Bound states of a network with nine attractive vertices and three leads

The wires are AB, AD, BC, BL, CF, DE, EG, EM, FI, GH, HJ, IL, JK, JM of length 1. Half-infinite leads start at A, C and G. A continuous ψ has the energy ∫ψ′² + Σαψ(vertex)², with α = −2 at B, E, F, H and I; α = −1 at D, J, K and L; α = 0 at G; α = 1 at A, C and M. Count the levels λ = −κ² below the continuum, and bound them.

Bounds on λ and κ are rounded outwards (lower ones down, upper ones up), and for the supersolution κ coth κℓ is rounded down and κ/sinh κℓ up. Percentages and factors come from the printed bounds, and are rounded up.

For given vertex values, named after the vertices, the least energy is approached with ψ linear on the wires and nearly constant on the leads:

3A² + B² + 3C² + D² + E² + 2G² + 2J² + L² + 3M² − 2AB − 2AD − 2BC − 2BL − 2CF − 2DE − 2EG − 2EM − 2FI − 2GH − 2HJ − 2IL − 2JK − 2JM
= 3(A − B/3 − D/3)² + 3(C − B/3 − F/3)² + (2/3)(D − B/2 − 3E/2)² − (1/3)(F + B + 3I)² + 2(G − E/2 − H/2)² − (1/2)(H + E + 2J)² + 3(I + B/3 − L/3)² + (2/3)(L − B)² − (1/2)(B + E)² + 3(M − E/3 − J/3)² − (1/3)(E − 2J)² + 5(J − K/5)² − (1/5)K².

With five negative squares, there are exactly five negative levels.

Cutting every wire at its midpoint lowers all levels, and forcing ψ = 0 at a vertex's neighbours raises the lowest. Either way, each attractive vertex is left at the centre of a star, whose κ solves one equation.

vertex | cut star | pinned star
B, E | κ[3 tanh(κ/2)] = 2, κ ≤ 1.223 | unbound: Σ1/ℓ = 3 ≥ 2
D, L | κ[2 tanh(κ/2)] = 1, κ ≤ 1.044 | unbound: Σ1/ℓ = 2 ≥ 1
F, H, I | κ[2 tanh(κ/2)] = 2, κ ≤ 1.544 | unbound: Σ1/ℓ = 2 ≥ 2
J | κ[3 tanh(κ/2)] = 1, κ ≤ 0.84 | unbound: Σ1/ℓ = 3 ≥ 1
K | κ[tanh(κ/2)] = 1, κ ≤ 1.544 | unbound: Σ1/ℓ = 1 ≥ 1

So λ₁ ≥ −2.39. No pinned star binds, though the network does.

For given vertex values, the least energy plus κ²∫ψ² is a quadratic form. Its matrix Q has the diagonal α + κ×(leads) + Σκ coth κℓ and the off-diagonals −κ/sinh κℓ. At κ = 1.31, (κ coth κℓ, κ/sinh κℓ) is (1.515, 0.763) for ℓ = 1. Rounded down and applied to (1, 5, 4, 1, 1, 21, 1, 3, 24, 2, 3, 11, 1), Q gives

A: 5.340×1 − 0.763×(5 + 1) = 0.762
B: 2.545×5 − 0.763×(1 + 4 + 11) = 0.517
C: 5.340×4 − 0.763×(5 + 21) = 1.522
D: 2.030×1 − 0.763×(1 + 1) = 0.504
E: 2.545×1 − 0.763×(1 + 1 + 1) = 0.256
F: 1.030×21 − 0.763×(4 + 24) = 0.266
G: 4.340×1 − 0.763×(1 + 3) = 1.288
H: 1.030×3 − 0.763×(1 + 2) = 0.801
I: 1.030×24 − 0.763×(21 + 11) = 0.304
J: 3.545×2 − 0.763×(3 + 3 + 1) = 1.749
K: 0.515×3 − 0.763×2 = 0.019
L: 2.030×11 − 0.763×(5 + 24) = 0.203
M: 4.030×1 − 0.763×(1 + 2) = 1.741

Such a positive vector with no negative row (a supersolution) makes Q positive semidefinite, so λ₁ ≥ −1.7161. In general Q has one negative pivot for each level below −κ². Take the pivots from A to M.

At κ = 1.299 they are 5.31, 2.41, 5.07, 1.90, 2.22, 0.900, 4.05, 0.871, 0.364, 2.85, 0.302, 0.016, 3.34, and at 1.298 the negative one is L's −0.0031, so −1.6875 ≤ λ₁ ≤ −1.6848.
At κ = 1.119 they are 4.89, 2.02, 4.56, 1.63, 1.75, 0.626, 3.51, 0.582, −0.298, 2.01, 0.053, 4.11, 0.085, and at 1.118 the negative ones are I's −0.30 and M's −0.047, so −1.2522 ≤ λ₂ ≤ −1.2499.
At κ = 0.701 they are 4.02, 1.26, 3.35, 1.06, 0.675, 0.059, 1.71, −0.179, −13.4, 7.59, 0.046, 0.853, 0.078, and at 0.7 the negative ones are H's −0.18, I's −14 and M's −0.058, so −0.4915 ≤ λ₃ ≤ −0.4900.
At κ = 0.477 they are 3.63, 0.968, 2.67, 0.802, 0.068, −0.389, −4.75, 0.345, 3.92, −1.71, 0.618, 0.155, 0.068, and at 0.476 the negative ones are F's −0.40, G's −4.9, J's −1.8 and M's −0.066, so −0.22753 ≤ λ₄ ≤ −0.22657.
At κ = 0.229 they are 3.26, 0.751, 1.96, 0.532, −0.794, −0.367, 4.10, −0.205, 2.78, 6.06, −0.145, 0.318, 0.021, and at 0.228 the negative ones are E's −0.80, F's −0.37, H's −0.21, K's −0.15 and M's −0.010, so −0.05245 ≤ λ₅ ≤ −0.05198.

Against those upper bounds, κ² of the deepest cut stars overstates the binding energies by at most 42%, 91%, a factor of 4.9, a factor of 11 and a factor of 29, and the supersolution, with κ set just above the numerical ground state's, overstates the first by at most 1.9%.

With R the inverse of the zero-energy form's matrix, changing one α by −1/Rᵥᵥ makes that form singular, and a level passes through zero.

vertex | α | Rᵥᵥ | the count becomes
A | 1 | 0 | 5 for every α
B | −2 | −5 | 4 for α ≥ −9/5
C | 1 | 1/2 | 6 for α < −1
D | −1 | −2 | 4 for α ≥ −1/2
E | −2 | −3 | 4 for α ≥ −5/3
F | −2 | −7/2 | 4 for α ≥ −12/7 ≈ −1.71
G | 0 | 0 | 5 for every α
H | −2 | −5 | 4 for α ≥ −9/5
I | −2 | 1/2 | 6 for α < −4
J | −1 | 0 | 5 for every α
K | −1 | −5 | 4 for α ≥ −4/5
L | −1 | −7/2 | 4 for α ≥ −5/7 ≈ −0.714
M | 1 | 0 | 5 for every α